Band bottom of a base-centred orthorhombic array of antidots with space group Cmcm

A particle in the infinite continuum has H = −∇²/(4π²) + V. The cell is spanned by perpendicular vectors of lengths 1, 0.8 and 1.25, with the extra translation (1/2, 1/2, 0). With centres in fractional coordinates, V = 3 in cubes of side 0.34 (parallel to the axes) centred at (0, 0.35, 1/4) and (0, 0.65, 3/4); and V = 0 elsewhere. Bound its least energy E₀.

Bounds are rounded outwards (lower ones down, upper ones up), and each term in a sum's upper bound is rounded up. Percentage widths come from the printed numbers.

The cubes fill f = 4×0.34³ ≈ 0.157216 of the cell. So ⟨V⟩ ≈ 0.47165, its variance is σ² ≈ 1.1925, and 0 ≤ E₀ ≤ 0.472. Wave vectors are listed in the reciprocal basis, so exp(2πi G·r) is periodic for integers G = (h, j, l) with h + j even, and |G|² = h² + 1.5625j² + 0.64l². The ground state is periodic, and every wave but the constant has kinetic energy t = |G|² ≥ 0.64. Temple's bound is ⟨V⟩ − σ²/(0.64 − ⟨V⟩) ≥ −6.62, no better than min V. Capping all those t at 0.64 lowers H to 0.64 + V minus 0.64 times the projector on the constant. So E is a lower bound if 0.64 + V − E is positive, with harmonic mean at least 0.64. At E = 0.084 that mean is 1/(0.157216/3.556 + 0.842784/0.556) ≈ 0.6410.

The Fourier coefficients are V(G) = V f F S, where F is the product of sin x/x at x = π × side × each Cartesian component of G, and S is the mean of exp(−2πi G·r) over the centres. Let w sum |V(G)|² over a set of equivalent G, so that by Parseval the w total σ². Among the first shells, it vanishes for (0, 0, 1), (2, 0, 1) and (0, 0, 3). Off the constant, H ≥ t, so by the Schur complement any E below 0.64 with Σ w/(t − E) ≤ ⟨V⟩ − E is a lower bound. Try E = 0.148, with F and w calculated from unrounded values:

G | count | t | F | S | w | w/(t − 0.148) ≤
(0, 0, 2) | 2 | 2.56 | 0.580 | −1 | 0.14943 | 0.0620
(1, 1, 0) | 4 | 2.5625 | 0.597 | −0.588 | 0.10974 | 0.0455
(1, 1, 1) | 8 | 3.2025 | 0.527 | −0.809 | 0.32395 | 0.1061
(2, 0, 0) | 2 | 4 | 0.395 | 1 | 0.069498 | 0.0181
(1, 1, 2) | 8 | 5.1225 | 0.346 | 0.588 | 0.073719 | 0.0149

The remaining 0.466, or 39% of σ², has t ≥ 6.25 and adds at most 0.0764. The total, 0.3230, is under ⟨V⟩ − E ≥ 0.3236, so E₀ ≥ 0.148, which beats 0.084.

Now keep all waves below t = Λ, and write [g] for a function's matrix in them. Schur's bound subtracts ([V²] − [V]²)/(Λ − E) from [V]. Capping the kinetic energy at Λ replaces [V] by [1/(Λ + V − E)]⁻¹ − Λ + E, since a positive g is at least [1/g]⁻¹. Either way, E is a lower bound if t plus that matrix has no eigenvalue below E.

waves | Λ | Ritz (upper) | Schur | capped | width/(⟨V⟩ − E₀) | time
1 | 0.640 | 0.48 | −0.54 | 0.08 | 237% | 4 ms
17 | 4 | 0.325 | 0.230 | 0.259 | 39% | 5 ms
43 | 8.32 | 0.310 | 0.276 | 0.283 | 16% | 9 ms
157 | 17.6 | 0.307 | 0.294 | 0.295 | 7.1% | 45 ms
399 | 33.3 | 0.3035 | 0.2993 | 0.2995 | 2.4% | 0.3 s
979 | 61.6 | 0.3028 | 0.3011 | 0.3011 | 1.0% | 2.6 s

So 0.3011 ≤ E₀ ≤ 0.3028. The table's percentages take ⟨V⟩ − E₀ as 0.16885. From 157 waves on, the width falls about as Λ^−1.6. The Ritz state has kinetic energy 0.11, and 6.5% of its weight in the cubes, which fill 16%.

Second-order perturbation theory has Σw/t ≈ 0.05837 + 0.04283 + 0.10116 + 0.01737 + 0.01439, plus at most 0.0746. Its energy, in [0.162, 0.238], is provably too low.

At other strengths:

V scaled by | ⟨V⟩ | capped, one wave | E₀ from 399 waves
−1 | −0.472 | −2.482 | [−0.888, −0.877]
0.25 | 0.118 | 0.056 | [0.1033, 0.1037]
1 | 0.472 | 0.084 | [0.2995, 0.3035]
4 | 1.887 | 0.096 | [0.576, 0.605]